Lower bounds from spin-reflection positivity for an 11-site piece of the triangular lattice in the attractive Hubbard model

The sites, with one orbital each, lie on a triangular grid:

         1
   2   3   4
 5   6       7   8
       9  10
        11

The 15 nearest-neighbour bonds are 2–3–4, 5–6, 7–8, 9–10–11, 1–3, 1–4, 2–5, 2–6, 3–6, 4–7, 6–9, 7–10 and 9–11. The Hamiltonian is H = −t Σ hᵢⱼ + U Σ nᵢ↑nᵢ↓, where hᵢⱼ = Σσ (c†ᵢσ cⱼσ + h.c.) hops along a bond. Here t = 1 and U = −2, so energies are in units of t.

E(N) is the lowest energy of this finite lattice model with N electrons. We certify E(12) and its even neighbours.

Bounds are rounded outwards (lower ones down, upper ones up), unless marked ≈. Differences and percentages come from the printed numbers, and errors marked < are rounded up.

Every multiplet of 12 electrons has a state with six of each spin. Its amplitudes form a 462×462 matrix W, indexed by the up and down occupations a and b. H acts as L(W) = TW + WT + D∘W, where T is the one-body operator for six spinless fermions, ∘ multiplies entries and D(a, b) = −2a·b. So D is minus a Gram matrix.

Replacing a Hermitian W by |W| can't raise that term and changes no other, so some lowest state has W₀ ⪰ 0 (Lieb). If W ≻ 0 and L(W) ⪰ eW, then E(12) tr(W₀W) = tr(W₀L(W)) ≥ e tr(W₀W). This matrix form of Barta's bound needs only 462×462 factorizations for 213,444 amplitudes. The one-electron levels are −3.040, −2.138, −1.852, −0.886, 0.286, 0.559, 0.600, 1, 1.500, 1.785 and 2.186. W = 1 has L(W) = 2T − 12, so the lowest six give e ≈ 2×(−7.071) − 12 = −26.142. The best determinant found gives −21.42186 and a converged Lanczos vector −21.97706. Errors below are measured from the latter, as shares of the correlation energy between the two, 0.55520.

The matrix exp(−βT) is a number-projected BCS state, and multiplying its entries by exp(−gD), a Gutzwiller factor, keeps it positive. With tr W² = 1 and δ = 10⁻⁷ added to the diagonal, the largest e and the Rayleigh quotient bracket E(12) (a dash is below −100):

β | g = 0 | g = 0.05 | g = 0.1 | g = 0.2 | g = 0.3
0.3 | [−23.5, −19.0] | [−23.7, −18.6] | [−23.8, −18.2] | [−24.1, −17.4] | [−24.4, −16.6]
0.5 | [−22.73, −20.7] | [−22.86, −20.5] | [−23.1, −20.2] | [−23.4, −19.4] | [−23.7, −18.6]
0.7 | [−50, −21.30] | [−23.3, −21.26] | [−22.60, −21.13] | [−22.92, −20.6] | [−23.3, −19.8]
1.5 | [–, −21.44] | [−56, −21.66] | [−29.6, −21.78] | [−22.44, −21.73] | [−22.67, −21.30]
3 | [–, −21.28] | [−68, −21.56] | [−41, −21.75] | [−35, −21.83] | [−34, −21.54]
10 | [–, −21.07] | [–, −21.38] | [–, −21.58] | [−90, −21.71] | [−70, −21.48]

The best lower bound here, at β = 1.5 and g = 0.2, errs by 83%, and the best upper bound, at β = 3 and g = 0.2, by 26%. The latter state's own lower bound is worse than that of W = 1. Lanczos vectors grown from W = 1 needn't be positive, so δ is tuned for their lower bounds.

steps | least eigenvalue of W | δ | E(12) ≥ | error | E(12) ≤ | error
4 | −0.03 | 0.1 | −23.78 | 325% | −20.465 | 272%
8 | −0.008 | 0.1 | −22.80 | 148% | −21.772 | 37%
12 | −0.005 | 0.1 | −24.00 | 364% | −21.931 | 8.3%
16 | −0.002 | 0.01 | −23.34 | 245% | −21.964 | 2.4%
24 | −4×10⁻⁴ | 0.003 | −22.57 | 107% | −21.97620 | 0.15%
32 | −6×10⁻⁵ | 3×10⁻⁴ | −22.054 | 14% | −21.97699 | 0.013%
48 | 3×10⁻⁶ | 3×10⁻⁵ | −21.9836 | 1.2% | −21.97706 | <0.002%

After 120 Lanczos steps, W's eigenvalues begin 0.772, 0.465, 0.215, 0.177 and 0.129. With δ = 10⁻⁷ it proves −21.97708 ≤ E(12) ≤ −21.97706, in 1.5 s. Other sectors go the same way.

N | size of W | free electrons | E(N) ≥ | E(N) ≤ | E(N) − E(N − 2)
6 | 165 | −14.060 | −16.2486 | −16.2485 | –
8 | 330 | −15.832 | −19.4064 | −19.4062 | [−3.1579, −3.1576]
10 | 462 | −15.260 | −20.8497 | −20.8496 | [−1.4435, −1.4432]
12 | 462 | −14.142 | −21.9771 | −21.9770 | [−1.1275, −1.1273]
14 | 330 | −12.942 | −22.9575 | −22.9574 | [−0.9805, −0.9803]
16 | 165 | −10.942 | −23.5485 | −23.5483 | [−0.5911, −0.5908]

So at N = 12 the next pair costs 0.1468 to 0.1472 more than the last, against 0.082 for free electrons.